The first gap of a non-separable two-dimensional optical lattice, without searching the zone

An atom in the infinite continuum has H = −(∂x² + 1.5∂y²) + V, of period 2π in each coordinate, with

V = −0.8 C₁ − 0.8 C₂ − 0.2 C₃
C₁ = cos x
C₂ = cos y
C₃ = cos x cos y

All quantities are dimensionless, and Eₙ(k) is the nth Bloch level. Bound Δ = min E₂(k) − max E₁(k).

Bounds are rounded outwards (lower ones down, upper ones up). Percentages and bounds on Δ come from the printed numbers.

First compare with separable potentials. For factors in [−1, 1], a product falls short of 1 by at most the sum of their shortfalls, and is at most the mean of their squares. Both bounds are exact at the origin:

−1 + cos x + cos y ≤ C₃ ≤ 1/2 + (1/4) cos 2x + (1/4) cos 2y
V ≥ V₋ = −0.1 − 0.8 cos x − 0.05 cos 2x − 0.8 cos y − 0.05 cos 2y
V ≤ V₊ = 0.2 − cos x − cos y

Their bands are sums of one-dimensional bands, whose edges are periodic or antiperiodic levels. Leaving out the constants:

axis | V₋: band 1 starts above | V₋: band 2 starts above | V₊: band 1 ends below
x | −0.269 | 0.564 | −0.347
y | −0.197 | 0.721 | −0.195

So E₁ ≤ 0.2 − 0.347 − 0.195 = −0.342 and, exciting along x, E₂ ≥ −0.1 + 0.564 − 0.197 = 0.267. That proves Δ ≥ 0.609.

Next put walls at x, y = ±π. Every Bloch state is allowed by free (Neumann) walls, and every state within hard (Dirichlet) walls obeys any Bloch condition. So at all k, E₂ is at least the second free level N₂, and E₁ at most the first hard level D₁. The box's states separate by parity. Term by term, V ≥ v = −(0.8×1 + 0.8×1 + 0.2×1) = −1.8.

The factor cosⁿ(x/2) vanishes on the walls, and has ⟨−∂x²⟩ = n²/(8n − 4) and ⟨cos hx⟩ = n!²/[(n − h)!(n + h)!]. The product with n = 2 and 2 has kinetic energy 1/3 + 1/2, and ⟨C₁⟩ = 2/3, ⟨C₂⟩ = 2/3 and ⟨C₃⟩ = 4/9. So D₁ ≤ −0.322.

N₂ is the least of the second all-even free level and the other parities' lowest ones. To see how one is bounded, take the lowest that is odd only in x.

function | kinetic energy t | mean square
f₁ = sin(x/2) | 0.25 | 1/2
f₂ = sin(x/2) cos y | 1.75 | 1/4
f₃ = sin(3x/2) | 2.25 | 1/2
f₄ = sin(3x/2) cos y | 3.75 | 1/4
f₅ = sin(x/2) cos 2y | 6.25 | 1/4
f₆ = sin(3x/2) cos 2y | 8.25 | 1/4

C₁f₁ = −(1/2) f₁ + (1/2) f₃
C₂f₁ = f₂
C₃f₁ = −(1/2) f₂ + (1/2) f₄
Vf₁ = 0.4 f₁ − 0.7 f₂ − 0.4 f₃ − 0.1 f₄
C₁f₂ = −(1/2) f₂ + (1/2) f₄
C₂f₂ = (1/2) f₁ + (1/2) f₅
C₃f₂ = −(1/4) f₁ + (1/4) f₃ − (1/4) f₅ + (1/4) f₆
Vf₂ = −0.35 f₁ + 0.4 f₂ − 0.05 f₃ − 0.4 f₄ − 0.35 f₅ − 0.05 f₆

Orthogonal to f₁ and f₂, H ≥ t + v ≥ 2.25 − 1.8 = 0.45. So E = 0.06 is a lower bound if the Schur complement of H − E on f₁ and f₂ is nonnegative. Each other function lowers that by at most the product of its couplings over t + v − E, which leaves 1/2 × [[a, b], [b, c]], with
a = 0.59 − 0.16/0.39 − 0.005/1.89 ≥ 0.177
c = 1.045 − 0.0025/0.39 − 0.08/1.89 − 0.06125/4.39 − 0.00125/6.39 ≥ 0.982
|b| = |−0.35 − 0.02/0.39 − 0.02/1.89| ≤ 0.412
As a > 0 and ac ≥ b², this level is at least 0.06. That is no better than the 0.267 from V₋.

In large bases of sines and cosines, Ritz's method and a Schur complement, with V ≥ −1.8 on the omitted functions, give:

walls | first function | its energy | lowest level | second level
free | 1 | 0 | [−0.507, −0.506] | [1.041, 1.042]
free | sin(y/2) | 0.775 | [0.487, 0.488] | –
free | sin(x/2) | 0.65 | [0.38003, 0.38004] | –
free | sin(x/2) sin(y/2) | 1.375 | [1.249, 1.250] | –
hard | cos(x/2) cos(y/2) | −0.225 | [−0.36820, −0.36819] | –

So N₂ ≥ 0.38003, from the sin(x/2) level, D₁ ≤ −0.36819, and Δ ≥ 0.74822. Conversely, E₂ ≤ 0.38004 at k = (1/2, 0) and E₁ ≥ −0.36820 at (1/2, 1/2), so Δ ≤ 0.74824. Reflected in the walls, a box's states are Bloch states, and here the walls lose nothing within the precision. Smaller bases, with at least one function for each level, fall short of that upper bound on Δ as follows.

kinetic energy up to | free functions | N₂ ≥ | D₁ ≤ | Δ ≥ | relative shortfall | time
1 | 5 | −0.62 | −0.22 | −0.40 | 153% | 16 ms
2.5 | 10 | 0.34 | −0.22 | 0.56 | 25% | 52 ms
5 | 17 | 0.3782 | −0.3619 | 0.7401 | 1.1% | 15 ms
10 | 33 | 0.38003 | −0.36815 | 0.74818 | 0.0080% | 17 ms

Moving one pair of walls to 0 and 2π gives N₂ ≥ −0.469 and D₁ ≤ 0.509 for x; N₂ ≥ −0.405 and D₁ ≤ 0.541 for y. Each of these fails to separate the bands.